Two-photon Rabi model: bounds on ⟨a†a⟩

A doublet (σz = ±1, σ₊ = σ₋† = |↑⟩⟨↓|) couples to an untruncated oscillator a. In units of a's quantum,
H = a†a + 0.25σz + 0.25(a² + a†²)(σ₊ + σ₋).
Enclose ⟨a†a⟩ in the lowest of the states that H connects to |0,↑⟩ (no quanta).

Bounds are rounded outwards (lower ones down, upper ones up), and pivots are rounded down. Widths come from the printed numbers.

a²σ₋ annihilates |0,↑⟩, and a†²σ₋ and a†²σ₊ alternately generate |0,↑⟩, |2,↓⟩, |4,↑⟩, |6,↓⟩, |8,↑⟩, …. In this chain d(n) = ⟨n|H|n⟩ and β(n) = ⟨n−1|H|n⟩², counting sites from 0.
|4j,↑⟩: d(2j) = 4j + 0.25, β(2j) = 0.0625(4j)(4j−1).
|4j+2,↓⟩: d(2j+1) = (4j+2) − 0.25 = 4j + 1.75, β(2j+1) = 0.0625(4j+2)(4j+1).
Thus d = 0.25, 1.75, 4.25, 5.75, 8.25, 9.75, 12.25, 13.75, … and β = 0, 0.125, 0.75, 1.875, 3.5, 5.625, 8.25, 11.375, ….

The lowest state is a trial state for H + εa†a, whose lowest level therefore obeys E(ε) ≤ E(0) + ε⟨a†a⟩. So E(0) is needed from above, and E(±ε) from below. The state ψ = (200, −51, 12, −3) has Σψ² = 42754 and Σdψ² = 10000 + 4551.75 + 612 + 51.75 = 15215.5, and the links subtract 2(10200√0.125 + 612√0.75 + 36√1.875) ≥ 8371, so ⟨H⟩ ≤ (15215.5 − 8371)/42754 ≤ 0.1601. Its own value of a†a, (5202 + 576 + 54)/42754 ≈ 0.136, is no bound.

For ε = 0.05, d(2j) = 4.2j + 0.25 and d(2j+1) = 4.2j + 1.85. For any weight q > 0, a link can lower the energy by at most qψ(n)² + (β/q)ψ(n−1)², by a completed square. So H ≥ diag R, with R(n) = d(n) − q(n) − β(n+1)/q(n+1) and q(0) = 0. The weights q(2j) = 0.625(4j) and q(2j+1) = 0.625(4j+2) give
R(2j) = 4.2j + 0.25 − 0.625(4j) − 0.1(4j+1) = 1.3j + 0.15,
R(2j+1) = 4.2j + 1.85 − 0.625(4j+2) − 0.1(4j+3) = 1.3j + 0.3.
Beyond site 3, R(n) ≥ R(4) = 2.75 ≥ x = 0.1661, so there the pivots of H − x, eliminated inwards by p(n) = d(n) − x − β(n+1)/p(n+1), are at least q(n). From q(4) = 5, rounding down:
p(3): 5.8839 − 3.5/5 → 5.1839
p(2): 4.2839 − 1.875/5.1839 → 3.9222
p(1): 1.6839 − 0.75/3.9222 → 1.4926
p(0): 0.0839 − 0.125/1.4926 → 0.0001
All are positive, so E(0.05) ≥ 0.1661.

For ε = −0.05, d(2j) = 3.8j + 0.25 and d(2j+1) = 3.8j + 1.65. The same q gives R(2j) = 0.9j + 0.15 and R(2j+1) = 0.9j + 0.1. Beyond site 3, R(n) ≥ R(5) = 1.9 ≥ x = 0.1524, and from q(4) = 5:
p(3): 5.2976 − 3.5/5 → 4.5976
p(2): 3.8976 − 1.875/4.5976 → 3.4897
p(1): 1.4976 − 0.75/3.4897 → 1.2826
p(0): 0.0976 − 0.125/1.2826 → 0.0001
So E(−0.05) ≥ 0.1524.

Hence ⟨a†a⟩ ≥ (0.1661 − 0.1601)/0.05 = 0.12 and ⟨a†a⟩ ≤ (0.1601 − 0.1524)/0.05 = 0.154. With more digits in the energies, and ⟨a†a⟩ ≈ 0.136 as the scale:
last site kept | ε | lower | upper | width/⟨a†a⟩
1 | ±0.1 | −0.06 | 0.34 | 2.9
1 | ±0.01 | −1.59 | 1.87 | 25
1 | ±0.001 | −17.2 | 17.5 | 255
3 | ±0.1 | 0.116 | 0.163 | 0.35
3 | ±0.01 | 0.118 | 0.155 | 0.27
3 | ±0.001 | −0.03 | 0.30 | 2.4
8 | ±0.1 | 0.117 | 0.161 | 0.32
8 | ±0.01 | 0.1339 | 0.1382 | 0.032
8 | ±0.001 | 0.13577 | 0.13621 | 0.0032

The curvature −E″(0) ≈ 0.42 adds about 0.42|ε| to the width at small ε, while errors in the energies are divided by |ε|. From the row with last site 8 and ε = ±0.001, 0.13577 ≤ ⟨a†a⟩ ≤ 0.13621.